Bottom of the lowest band, from local energies, in a tetragonal lattice with space group P4/mmm

A particle in the infinite continuum has H = −∇² + V, where

V = −0.2 C₁ − 0.4 C₂
C₁ = cos x + cos y
C₂ = cos x cos z + cos y cos z

The coordinates are the phases bᵢ·r of the cell's reciprocal basis, so ∇² = ∂x² + ∂y² + 1.5∂z², with energies in units of ħ²b₁²/2m. Reciprocal vectors G = (h, j, l) have integer entries, and |G|² = h² + j² + 1.5l². Bound the least energy E₀, which is measured from V's mean.

Bounds are rounded outwards (lower ones down, upper ones up). Percentages come from the printed numbers.

Term by term, V ≥ v = −(0.2×2 + 0.4×2) = −1.2. To improve on E₀ ≥ −1.2, write H = (∇ + ∇S)†·(∇ + ∇S) + ε, with S real and periodic. Here ε = V + ∇²S − |∇S|² is the local energy of exp(−S). The first term is nonnegative and annihilates exp(−S), so min ε ≤ E₀ ≤ max ε (Barta).

Build S from C₁ and C₂. Each symmetrized wave C below has −∇²C = tC, so its coefficient in ∇Cᵢ·∇Cⱼ is that in CᵢCⱼ times (tᵢ + tⱼ − t)/2.

wave | t | size at most
C₁ | 1 | 2
C₂ | 2.5 | 2
C₃ = cos z | 1.5 | 1
C₄ = cos x cos y | 2 | 1
C₅ = cos x cos y cos z | 3.5 | 1
C₆ = cos 2x + cos 2y | 4 | 2
C₇ = cos 2x cos z + cos 2y cos z | 5.5 | 2
C₈ = cos 2z | 6 | 1
C₉ = cos x cos y cos 2z | 8 | 1
C₁₀ = cos 2x cos 2z + cos 2y cos 2z | 10 | 2

C₁² = 1 + 2 C₄ + (1/2) C₆, so |∇C₁|² = 1 − (1/2) C₆
C₁C₂ = C₃ + 2 C₅ + (1/2) C₇, so ∇C₁·∇C₂ = C₃ − (1/2) C₇
C₂² = 1/2 + C₄ + (1/4) C₆ + (1/2) C₈ + C₉ + (1/4) C₁₀, so |∇C₂|² = 5/4 + (3/2) C₄ + (1/8) C₆ − (1/4) C₈ − (3/2) C₉ − (5/8) C₁₀

For S = s₁C₁ + s₂C₂, ε has mean −s₁² − 1.25 s₂², and its terms include C₁ times −0.2 − s₁ and C₂ times −0.4 − 2.5 s₂.

The coefficients −0.2 and −0.16 would make ∇²S cancel V. Taking just that, S = −0.2 C₁ − 0.16 C₂ gives
ε = −0.072 − 0.064 C₃ − 0.0384 C₄ + 0.0168 C₆ + 0.032 C₇ + 0.0064 C₈ + 0.0384 C₉ + 0.016 C₁₀.
The waves add up to at most 0.27680 in size, so E₀ ≥ −0.3488.

Tuned for the true minimum, S = −0.17 C₁ − 0.15 C₂ gives
ε = −0.057025 − 0.03 C₁ − 0.025 C₂ − 0.051 C₃ − 0.03375 C₄ + 0.0116375 C₆ + 0.0255 C₇ + 0.005625 C₈ + 0.03375 C₉ + 0.0140625 C₁₀.
At (π/2, π/2, 0), ε ≈ −0.2048, and subdivision proves −0.2196 ≤ ε ≤ 0.111 everywhere.

Since min ε is concave in S, it can be maximized numerically, and then proved by subdivision. The listed waves join S in order of their terms' sizes in the last ε above. The shortfall is measured from the upper end of −0.077372 ≤ E₀ ≤ −0.077371, which Ritz's method and a Schur complement give in 831 fully symmetric functions (the ground state is positive, so it has that symmetry).

waves in S | rounded coefficients of C₁, C₂ | E₀ ≥ | relative shortfall | time
C₁ and C₂ | −0.16, −0.15 | −0.2157 | 179% | 48 ms
+ C₃, C₇ | −0.21, −0.14 | −0.1383 | 79% | 77 ms
+ C₄, C₉, C₁₀ | −0.19, −0.16 | −0.1115 | 44% | 0.7 s
+ C₅, C₆, C₈ | −0.20, −0.16 | −0.0947 | 22% | 1.3 s
+ 10 more from the previous row's ε | −0.21, −0.16 | −0.0794 | 2.6% | 0.8 s
+ 20 more from the previous row's ε | −0.21, −0.16 | −0.07762 | 0.32% | 1.6 s

Add one wave to C₁ and C₂ and optimize again, for six of the eight others. C₃ with a rounded coefficient of −0.050 gives E₀ ≥ −0.1673 (removing 35% of the shortfall), C₄ with −0.066 gives −0.1972 (13%), C₆ with 0.0064 gives −0.1891 (19%), C₇ with 0.0083 gives −0.1574 (42%), C₉ with 0.0081 gives −0.2072 (6.1%) and C₁₀ with 0.0028 gives −0.1719 (32%).

Second-order perturbation theory gives −0.2²×1/1 − 0.4²×(1/2)/2.5 ≈ −0.07200, which is provably too high, by about 6.9% of |E₀|.